A particle in a wavy disc with the harmonics 1, 4 and 6

A hard wall follows (0.8ρ cos t, ρ sin t), with ρ = 1 + 0.15 cos t + 0.05 cos 4t + 0.02 cos 6t. Bound the lowest eigenvalue λ of the continuum −∇² inside.

Bounds, including those on the sums u and v, are rounded outwards (lower ones down, upper ones up). Percentages come from the printed bounds.

The area is 0.81016π, so Faber–Krahn gives λ ≥ 7.138. In polar coordinates, these two sums solve −∇²ψ = k²ψ exactly, for k = 2.68 and 2.77:

u = J₀(2.68r) + 0.38 J₁(2.68r) cos θ − 0.24 J₂(2.68r) cos 2θ − 0.13 J₃(2.68r) cos 3θ + 1.3 J₄(2.68r) cos 4θ − 1.3 J₅(2.68r) cos 5θ + 7 J₆(2.68r) cos 6θ
v = J₀(2.77r) + 0.39 J₁(2.77r) cos θ − 0.22 J₂(2.77r) cos 2θ − 0.22 J₃(2.77r) cos 3θ + 1.3 J₄(2.77r) cos 4θ − 1.3 J₅(2.77r) cos 5θ + 6.1 J₆(2.77r) cos 6θ

Along the part of the wall that symmetry doesn't repeat, with each term rounded to four decimals and left out if that gives zero:

t | r, θ | u on the wall | v on the wall
0° | 0.976, 0.0° | −0.1042 + 0.1772 − 0.1106 − 0.0310 + 0.1114 − 0.0310 + 0.0380 = 0.0498 | −0.1440 + 0.1718 − 0.1034 − 0.0560 + 0.1240 − 0.0358 + 0.0396 = −0.0038
15° | 0.953, 18.5° | −0.0754 + 0.1740 − 0.0869 − 0.0167 + 0.0283 + 0.0013 − 0.0120 = 0.0126 | −0.1158 + 0.1698 − 0.0814 − 0.0302 + 0.0315 + 0.0015 − 0.0126 = −0.0372
30° | 0.927, 35.8° | −0.0405 + 0.1544 − 0.0336 + 0.0083 − 0.0753 + 0.0246 − 0.0234 = 0.0145 | −0.0814 + 0.1517 − 0.0315 + 0.0151 − 0.0840 + 0.0285 − 0.0245 = −0.0261
45° | 0.956, 51.3° | −0.0792 + 0.1142 + 0.0239 + 0.0267 − 0.0941 + 0.0065 + 0.0209 = 0.0189 | −0.1195 + 0.1113 + 0.0224 + 0.0484 − 0.1049 + 0.0075 + 0.0218 = −0.0130
60° | 1.021, 65.2° | −0.1579 + 0.0686 + 0.0736 + 0.0326 − 0.0205 − 0.0313 + 0.0415 = 0.0066 | −0.1961 + 0.0655 + 0.0684 + 0.0589 − 0.0228 − 0.0361 + 0.0432 = −0.0190
75° | 1.051, 77.9° | −0.1917 + 0.0322 + 0.1048 + 0.0212 + 0.0938 − 0.0372 − 0.0170 = 0.0061 | −0.2284 + 0.0304 + 0.0971 + 0.0382 + 0.1040 − 0.0429 − 0.0177 = −0.0193
90° | 1.030, 90.0° | −0.1686 + 0.1139 + 0.1325 − 0.0509 = 0.0269 | −0.2063 + 0.1058 + 0.1471 − 0.0531 = −0.0065
105° | 0.974, 102.1° | −0.1019 − 0.0373 + 0.1008 − 0.0183 + 0.0735 + 0.0267 − 0.0112 = 0.0323 | −0.1418 − 0.0361 + 0.0942 − 0.0330 + 0.0818 + 0.0309 − 0.0117 = −0.0157
120° | 0.878, 114.8° | 0.0277 − 0.0845 + 0.0658 − 0.0237 − 0.0124 + 0.0160 + 0.0180 = 0.0069 | −0.0135 − 0.0840 + 0.0622 − 0.0432 − 0.0139 + 0.0186 + 0.0189 = −0.0549
135° | 0.764, 128.7° | 0.1962 − 0.1361 + 0.0191 − 0.0160 − 0.0435 − 0.0024 + 0.0059 = 0.0232 | 0.1570 − 0.1380 + 0.0183 − 0.0293 − 0.0489 − 0.0027 + 0.0062 = −0.0374
150° | 0.705, 144.2° | 0.2880 − 0.1791 − 0.0248 − 0.0044 − 0.0288 − 0.0070 − 0.0050 = 0.0389 | 0.2512 − 0.1832 − 0.0237 − 0.0080 − 0.0325 − 0.0082 − 0.0052 = −0.0096
165° | 0.717, 161.5° | 0.2689 − 0.2092 − 0.0642 + 0.0086 + 0.0105 − 0.0003 − 0.0024 = 0.0119 | 0.2315 − 0.2136 − 0.0614 + 0.0158 + 0.0118 − 0.0004 − 0.0025 = −0.0188
180° | 0.736, 180.0° | 0.2398 − 0.2198 − 0.0832 + 0.0162 + 0.0420 + 0.0086 + 0.0078 = 0.0114 | 0.2016 − 0.2238 − 0.0795 + 0.0297 + 0.0473 + 0.0100 + 0.0082 = −0.0065

A fine grid with a bound on the second derivative proves u ≥ 0.0037 and v ≤ −0.0037 on the whole wall. As v(0) = 1, a nodal domain of v lies inside, so λ ≤ 2.77² = 7.6729. If u were negative somewhere inside, that nodal domain would have the level 2.68², and so by Faber–Krahn an area of at least 0.8051π. For r ≤ 0.1, |Jₘ(x)| ≤ (x/2)ᵐ/m! gives u ≥ J₀(0.268) − 0.054 > 0. The remaining area 0.80016π is too small. So u is positive, and by Barta λ ≥ 2.68² = 7.1824. Linear programs for the coefficients, which must leave a margin for the gaps in the grid, give:

highest order | lower | upper | gap/upper | time
0 | 5.2 | 11.8 | 56% | 0.2 s
1 | 5.45 | 8.56 | 36% | 0.4 s
2 | 6.60 | 8.23 | 20% | 0.4 s
4 | 7.10 | 7.72 | 8.0% | 0.5 s
7 | 7.33 | 7.49 | 2.1% | 0.8 s
11 | 7.372 | 7.442 | 0.94% | 1.1 s
17 | 7.398 | 7.417 | 0.26% | 1.6 s

The best lower bound, 7.398, beats Faber–Krahn by 3.6%.